Two-electron density-matrix bounds for silylphosphaethyne (H₃SiCP) with Si–H1 at 1.8 Å, (10e, 9o)

The model geometry is C3v, with these bond lengths in Å: C–P 1.55; Si–C 1.84; each Si–H 1.49. Angles: P–C–Si 180°, H1–Si–C 110°. From there Si–H1 is set to 1.8 Å, the pieces moving rigidly. H is the Coulomb Hamiltonian of 10 electrons in the 9 natural orbitals of a ¹A′ CASSCF/cc-pVDZ solution, with 14 inner orbitals (11 a′, 3 a″) kept full. This finite model is defined by its integrals in double precision, and its lower bounds say nothing about the continuum.

Orbitals (Cs labels; main atomic weights):
1 (a′): on P; P 3s 46%, P 3p 38%
2 (a′): σ(Si–C); C 2s 31%, C 2p 28%, Si 3p 24%
3 (a′): σ(Si–H1); H1 1s 52%, Si 3p 36%
4 (a″): π(C–P); C 2p 50%, P 3p 48%
5 (a′): π(C–P); C 2p 49%, P 3p 48%
6 (a′): π*(C–P); P 3p 51%, C 2p 46%
7 (a″): π*(C–P); P 3p 51%, C 2p 48%
8 (a′): σ*(Si–H1); H1 1s 40%, Si 3p 29%
9 (a′): σ*(Si–C); Si 3p 49%, C 2p 16%

The determinant Φ with occupations |222220000⟩ lies at −669.2084 hartree. E is H's lowest singlet eigenvalue, in millihartree (mEh) from there, and −E will be called the correlation energy. How closely does each positivity condition bound E, and what does it forbid?

Energy bounds are rounded outwards (lower ones down, upper ones up). The gaps and percentages that follow come from the printed numbers, and are rounded down where marked ≥.

⟨H⟩ is linear in the one- and two-electron density matrices (the moments), so its minimum under conditions that every state obeys is a lower bound, here certified in interval arithmetic. The minimizing moments are called the optimum. With annihilators a, occupations n = a†a and their total N, ⟨B†B⟩ ≥ 0 for any linear combination B of monomials aa (D), a†a† (Q) or a†a (G). For aaa (T1) or a†aa (T2), the three-electron terms cancel in ⟨B†B + BB†⟩ ≥ 0. The moments are spin-invariant, and obey the sum rules ⟨X(N − 10)⟩ = ⟨XS_z⟩ = 0 for X = 1 or a†a. So the 10 electrons form 15 singlet and 30 triplet pairs, and the 8 holes 10 and 18. The 990 distinct moments fill blocks of these sizes.
operators | A′ | A″
D, Q, spin 0 | 31 | 14
D, Q, spin 1 | 22 | 14
G, spin 0 | 53 | 28
G, spin 1 | 53 | 28
T1, spin 1/2 | 140 | 100
T1, spin 3/2 | 42 | 42
T2, spin 1/2 | 427 | 302
T2, spin 3/2 | 182 | 142

H couples Φ by V = 176 mEh to a function with occupations |222111100⟩ that lies Δ = 748 above it, so those two alone reach about Δ/2 − √(V² + Δ²/4) = −39. Full CI (2,744 ¹A′ functions) gives a state Ψ with the leading weights |222220000⟩ 0.889, |222111100⟩ 0.025, |222020200⟩ 0.021, |222202000⟩ 0.021, |220220020⟩ 0.014, |202220002⟩ 0.0029 and occupations 1.991, 1.979, 1.958, 1.920, 1.919, 0.088, 0.086, 0.042, 0.018. Ψ proves E ≤ −114.814 and is numerically exact, so a lower bound's gap to that is its own slack. Among cheaper upper bounds, CISD (133 functions) gives −104.9, CISDT (563 functions) gives −105.7 and CISDTQ (1,429 functions) gives −114.46.

In the ladder, Pauli caps each spin orbital at one electron. An eigenvalue is the least value of a condition's mean square over B with coefficients of norm 1, and the last column has those below −10⁻⁵ of the next two conditions, at each optimum.
conditions | E ≥ | gap | gap over −E | seconds | eigenvalues
D | −5425 | 5310.186 | 4625% | 0.4 | Q −4.0, G −20
D+Pauli | −3586 | 3471.186 | 3023% | 0.4 | Q −1.0, G −6.3
DQ | −848 | 733.186 | 639% | 0.3 | G −2.9, T1 −0.50
DG | −142.7 | 27.886 | 24% | 0.5 | Q −0.075, T1 −0.070
DQG | −126.25 | 11.436 | 10% | 0.6 | T1 −0.0087, T2 −0.013
DQG+T1 | −119.99 | 5.176 | 4.5% | 1.4 | T2 −0.0050
DQG+T2 | −115.789 | 0.975 | 0.85% | 12 | –
DQG+T1+T2 | −115.789 | 0.975 | 0.85% | 13 | –

D alone lets orbital 1 [on P] hold 4.95 electrons, and Pauli closes 35% of the D gap.

The D+Pauli optimum violates Q, for example on orbitals 2 [σ(Si–C)] and 3 [σ(Si–H1)]. For B = a†₂↑a†₃↑, B†B = (1−n₂↑)(1−n₃↑) = 1 − n₂↑ − n₃↑ + n₂↑n₃↑ has the rounded mean 0.000 in Ψ, but −0.938 in that optimum. In all, Q closes 79% of the D+Pauli gap. Imposing this inequality alone gives E ≥ −3468, or 4.3% of the gain from Q. All of Q on these 2 orbitals gives E ≥ −3184, or 15% of that gain.

The DQ optimum violates G, for example on orbitals 3 [σ(Si–H1)], 5 [π(C–P)] and 6 [π*(C–P)]. Take B₁ = a†₅↑a₃↓ and B₂ = a†₆↑a₃↓.
rounded mean of | Ψ | DQ
B₁†B₁ = n₃↓(1−n₅↑) = n₃↓ − n₃↓n₅↑ | 0.039 | −0.018
B₂†B₂ = n₃↓(1−n₆↑) = n₃↓ − n₃↓n₆↑ | 0.937 | −0.136
B₁†B₂ = −n₃↓a†₆↑a₅↑ | 0.000 | 0.549
The last column's −0.136 for B₂ is already impossible, and the cross term makes it worse. For B = B₁ − B₂, ⟨B†B⟩ = −0.018 − 0.136 − 2×0.549 = −1.252, against 0.976 in Ψ. In all, G closes 98% of the DQ gap. Imposing this 2×2 block alone gains next to nothing. All of G on these 3 orbitals gains next to nothing.

The DG optimum violates Q, for example on orbitals 1 [on P] and 7 [π*(C–P)]. Take B₁ = a†₇↑a†₇↓ and B₂ = a†₁↑a†₁↓.
rounded mean of | Ψ | DG
B₁†B₁ = (1−n₇↑)(1−n₇↓) = 1 − n₇↑ − n₇↓ + n₇↑n₇↓ | 0.942 | 0.932
B₂†B₂ = (1−n₁↑)(1−n₁↓) = 1 − n₁↑ − n₁↓ + n₁↑n₁↓ | 0.003 | −0.002
B₁†B₂ = a₇↓a₇↑a†₁↑a†₁↓ = a†₁↑a†₁↓a₇↓a₇↑ | −0.039 | −0.108
The last column's −0.002 for B₂ is already impossible, and the cross term makes it worse. For B = B₁ + 6B₂, ⟨B†B⟩ = 0.932 − 36×0.002 − 12×0.108 = −0.436, against 0.582 in Ψ. In all, Q closes 59% of the DG gap. Imposing this 2×2 block alone gives E ≥ −142.2, or 3.0% of the gain from Q. All of Q on these 2 orbitals gives E ≥ −142.1, or 3.6% of that gain.

The DQG optimum violates T1, for example on orbitals 2 [σ(Si–C)], 7 [π*(C–P)] and 9 [σ*(Si–C)]. Take B₁ = a₉↑a₇↓a₂↑ and B₂ = a₉↑a₇↑a₂↓ (braces are anticommutators).
rounded mean of | Ψ | DQG
{B₁†, B₁} = n₂↑n₇↓n₉↑ + (1−n₂↑)(1−n₇↓)(1−n₉↑) = 1 − n₂↑ − n₇↓ − n₉↑ + n₂↑n₇↓ + n₂↑n₉↑ + n₇↓n₉↑ | 0.0032 | 0.0004
{B₂†, B₂} = n₂↓n₇↑n₉↑ + (1−n₂↓)(1−n₇↑)(1−n₉↑) | 0.0037 | 0.0003
{B₁†, B₂} = [n₉↑ + (1−n₉↑)]a†₂↑a†₇↓a₇↑a₂↓ = a†₂↑a†₇↓a₇↑a₂↓ | 0.0005 | 0.0012
In the last column the cross term's size exceeds the Cauchy–Schwarz limit √(0.0004×0.0003) = 0.0003. For B = B₁ − B₂, ⟨B†B + BB†⟩ = 0.0004 + 0.0003 − 2×0.0012 = −0.0017, against 0.0059 in Ψ. In all, T1 closes 55% of the DQG gap. Imposing this 2×2 block alone gains next to nothing. All of T1 on these 3 orbitals gains next to nothing.

The DQG optimum violates T2, for example on orbitals 4, 5 [π(C–P)] and 6, 7 [π*(C–P)]. Take B₁ = a†₄↓a₇↑a₅↑ and B₂ = a†₇↓a₇↑a₆↑.
rounded mean of | Ψ | DQG
{B₁†, B₁} = (1−n₄↓)n₅↑n₇↑ + n₄↓(1−n₅↑)(1−n₇↑) = n₄↓ − n₄↓n₅↑ − n₄↓n₇↑ + n₅↑n₇↑ | 0.0468 | 0.0545
{B₂†, B₂} = n₆↑n₇↑(1−n₇↓) + (1−n₆↑)(1−n₇↑)n₇↓ | 0.0078 | 0.0047
{B₁†, B₂} = [n₇↑ + (1−n₇↑)]a†₅↑a†₇↓a₆↑a₄↓ = a†₅↑a†₇↓a₆↑a₄↓ | 0.0168 | 0.0204
In the last column the cross term's size exceeds the Cauchy–Schwarz limit √(0.0545×0.0047) = 0.0160. For B = B₁ − 2B₂, ⟨B†B + BB†⟩ = 0.0545 + 4×0.0047 − 4×0.0204 = −0.0083, against 0.0108 in Ψ. In all, T2 closes 91% of the DQG gap. Imposing this 2×2 block alone gives E ≥ −126.20, or 0.5% of the gain from T2. All of T2 on these 4 orbitals gives E ≥ −125.84, or 3.9% of that gain.

The DQG+T1 optimum violates T2, for example on orbitals 2 [σ(Si–C)], 4, 5 [π(C–P)] and 7 [π*(C–P)]. Take B₁ = a†₅↓a₅↑a₄↑, B₂ = a†₇↓a₇↑a₄↑ and B₃ = a†₂↓a₄↑a₂↑.
rounded mean of | Ψ | DQG+T1
{B₁†, B₁} = n₄↑n₅↑(1−n₅↓) + (1−n₄↑)(1−n₅↑)n₅↓ = n₅↓ + n₄↑n₅↑ − n₄↑n₅↓ − n₅↑n₅↓ | 0.00828 | 0.00886
{B₂†, B₂} = n₄↑n₇↑(1−n₇↓) + (1−n₄↑)(1−n₇↑)n₇↓ | 0.00368 | 0.00331
{B₃†, B₃} = n₂↑(1−n₂↓)n₄↑ + (1−n₂↑)n₂↓(1−n₄↑) | 0.00348 | 0.00274
{B₁†, B₂} = [n₄↑ + (1−n₄↑)]a†₅↑a†₇↓a₇↑a₅↓ = a†₅↑a†₇↓a₇↑a₅↓ | 0.00415 | 0.00532
{B₁†, B₃} = −[n₄↑ + (1−n₄↑)]a†₂↓a†₅↑a₅↓a₂↑ = −a†₂↓a†₅↑a₅↓a₂↑ | 0.00112 | 0.00118
{B₂†, B₃} = −[n₄↑ + (1−n₄↑)]a†₂↓a†₇↑a₇↓a₂↑ = −a†₂↓a†₇↑a₇↓a₂↑ | −0.00046 | −0.00068
For B = B₁ − 2B₂ − B₃, the last column gives ⟨B†B + BB†⟩ = 0.00886 + 4×0.00331 + 0.00274 − 4×0.00532 − 2×0.00118 − 4×0.00068 = −0.00152, against 0.00580 in Ψ. In all, T2 closes 81% of the DQG+T1 gap. Imposing this 3×3 block alone gains next to nothing. All of T2 on these 4 orbitals gains next to nothing.

The optima's moments, here and above, are uncertified. In this selection, n with no arrow counts both spins, and S is an orbital's spin.
rounded mean of | Ψ | DQG+T1+T2 | DQG+T1 | DQG | DQ
n₁ | 1.991 | 1.991 | 1.988 | 1.983 | 1.834
n₂ | 1.979 | 1.978 | 1.976 | 1.973 | 1.094
n₃ | 1.958 | 1.958 | 1.956 | 1.956 | 1.007
n₄ | 1.920 | 1.917 | 1.913 | 1.909 | 1.086
n₅ | 1.919 | 1.916 | 1.912 | 1.908 | 1.066
n₆ | 0.088 | 0.091 | 0.098 | 0.104 | 0.974
n₇ | 0.086 | 0.089 | 0.095 | 0.100 | 0.968
n₈ | 0.042 | 0.042 | 0.043 | 0.044 | 0.991
n₉ | 0.018 | 0.018 | 0.019 | 0.024 | 0.979
a†₇↑a†₇↓a₄↓a₄↑ | −0.151 | −0.152 | −0.156 | −0.158 | −0.021
a†₆↑a†₆↓a₅↓a₅↑ | −0.148 | −0.150 | −0.153 | −0.158 | 0.004
a†₈↑a†₈↓a₃↓a₃↑ | −0.124 | −0.124 | −0.124 | −0.124 | −0.008
S₄·S₇ | −0.017 | −0.016 | −0.019 | −0.018 | 0.000
S₅·S₆ | −0.016 | −0.016 | −0.018 | −0.017 | −0.044

So −115.789 ≤ E ≤ −114.814. CISD provably holds at least 104.9/126.25 ≥ 83.0% of the correlation energy by DQG, and 104.9/115.789 ≥ 90.5% by DQG+T1+T2.